Positive kernels for the spin-3/2 chain with Heisenberg couplings (3/4)^(r − 1)

Each site n ∈ ℤ has a spin Sₙ of length 3/2 (ħ = 1), and

H = Σₙ Σᵣ J(r) Sₙ·Sₙ₊ᵣ,

with J(r) = (3/4)^(r − 1) for every r ≥ 1. Bound the ground-state energy per site, e, with no cut-off on the range.

Bounds are rounded outwards (lower ones down, upper ones up), and each term of a lower bound, such as the self-energy, is rounded down. Gaps and percentages come from the printed numbers.

For a block of ℓ adjacent spins with total spin T, let Q(ℓ) = T² ≥ 0. Summed over positions, it holds each pair at distance r < ℓ with weight 2(ℓ − r), and each Sₙ² with weight ℓ. Since J = 1, 3/4, 9/16, 27/64, 81/256, 243/1024, … is convex, the numbers a(ℓ) = [J(ℓ − 1) − 2J(ℓ) + J(ℓ + 1)]/2 are positive: a(4) = 9/512, a(5) = 27/2048, a(6) = 81/8192, a(7) ≈ 0.00742, …. Per site, the sum of a(ℓ)Q(ℓ) over ℓ ≥ 4 is ½G(0) Sₙ² + Σᵣ G(r) Sₙ·Sₙ₊ᵣ, where G equals J for r ≥ 3 and continues inwards along a straight line, G(2) = 45/64, G(1) = 27/32 and G(0) = 63/64. G is called a positive kernel because this operator is nonnegative. Odd blocks have half-integer spin and Q ≥ 3/4, so it is even at least (3/4)[a(5) + a(7) + …] ≥ 0.0226.

Taking that operator out of H leaves J − G = 5/32 at r = 1 and 3/64 at r = 2, and the self-energy −(63/128) Sₙ² = −945/512. Apart from that constant, this is the sum of the translates of

K = (5/64) (S₁·S₂ + S₂·S₃) + (3/64) S₁·S₃,

and so at least K's lowest level per site. The sectors of K begin at −99/256 ≈ −0.38672 for total spin ½ (2 multiplets), −93/256 ≈ −0.363 for 3/2 (4), −43/256 ≈ −0.168 for 5/2 (3), 27/256 ≈ 0.105 for 7/2 (2) and 117/256 ≈ 0.457 for 9/2 (1). So e ≥ −0.3868 − 1.8458 + 0.0226 = −2.21.

A matrix-product state of bond dimension 24, with blocks of over 49 spins bounded piecewise by Cauchy–Schwarz, gives e ≤ −2.015. It has ⟨Q(4)⟩ = 2.49, ⟨Q(5)⟩ = 2.92, ⟨Q(6)⟩ = 2.64, ⟨Q(7)⟩ = 2.88 and ⟨Q(12)⟩ = 2.78. Its Σ a(ℓ)[⟨Q(ℓ)⟩ − min Q(ℓ)] over 4 ≤ ℓ ≤ 49 is 0.17, which is 87% of the gap from −2.015 down to −2.21.

Using only blocks with ℓ ≥ 6 gives G(0), …, G(4) ≈ 0.7119, 0.6328, 0.5537, 0.4746, 0.3955, so J − G ≈ 0.3672, 0.1963, 0.0879, 0.0264. Sharing each remaining term unevenly among its copies on five spins gives

K = 0.07 S₁·S₂ + 0.1136 S₂·S₃ + 0.1136 S₃·S₄ + 0.07 S₄·S₅ + 0.06 S₁·S₃ + 0.0763 S₂·S₄ + 0.06 S₃·S₅ + 0.04395 S₁·S₄ + 0.04395 S₂·S₅ + 0.0264 S₁·S₅.

The lowest sectors of K begin at −0.8101 for total spin ½, −0.796 for 3/2, −0.652 for 5/2 and −0.452 for 7/2. So e ≥ −0.8101 − 1.3349 (self-energy) + 0.0127 (odd blocks) − 0.0003 (rounding of the couplings) = −2.1326.

Below, couplings that fit in a cluster are bounded by minimizing over density matrices with equal left and right marginals. The longer ones are each set to their least value, −3.75 J(r), or absorbed in a kernel that equals J at those distances. It is the straight line, or an optimized one that may hold any squares of weighted sums of 25 adjacent spins and reweight the odd blocks. A gap is the distance to −2.015 as a fraction of |e| ≈ 2.015.

spins | ΣJ beyond the cluster | bond by bond | gap | straight line | gap | optimized | gap | its time
3 | 2.3 | −11.75001 | 483% | −2.210 | 9.7% | −2.075 | 3.0% | 0.09 s
4 | 1.7 | −9.329 | 363% | −2.187 | 8.5% | −2.075 | 3.0% | 0.1 s
5 | 1.3 | −7.436 | 269% | −2.132 | 5.8% | −2.050 | 1.7% | 0.3 s
6 | 0.95 | −6.134 | 204% | −2.117 | 5.1% | −2.050 | 1.7% | 8 s

Altogether −2.050 ≤ e ≤ −2.015. The lower bound comes from the table's optimized entry for six spins, by a separate certificate that is not printed. On six spins the optimized kernel leaves a gap of 0.035, 118 times smaller than the 4.119 from bounding far bonds one by one. The kernels there, and the uncertified means of Sₙ·Sₙ₊ᵣ, are:

r | J | straight-line G | optimized G | mean with the optimized G | in the trial state
0 | – | 0.59 | 0.63 | – | –
1 | 1.0 | 0.53 | 0.61 | −2.855 | −2.720
2 | 0.75 | 0.47 | 0.56 | 1.739 | 1.345
3 | 0.56 | 0.42 | 0.48 | −1.518 | −0.786
4 | 0.42 | 0.36 | 0.40 | 1.739 | 0.498
5 | 0.32 | 0.30 | 0.31 | −2.855 | −0.352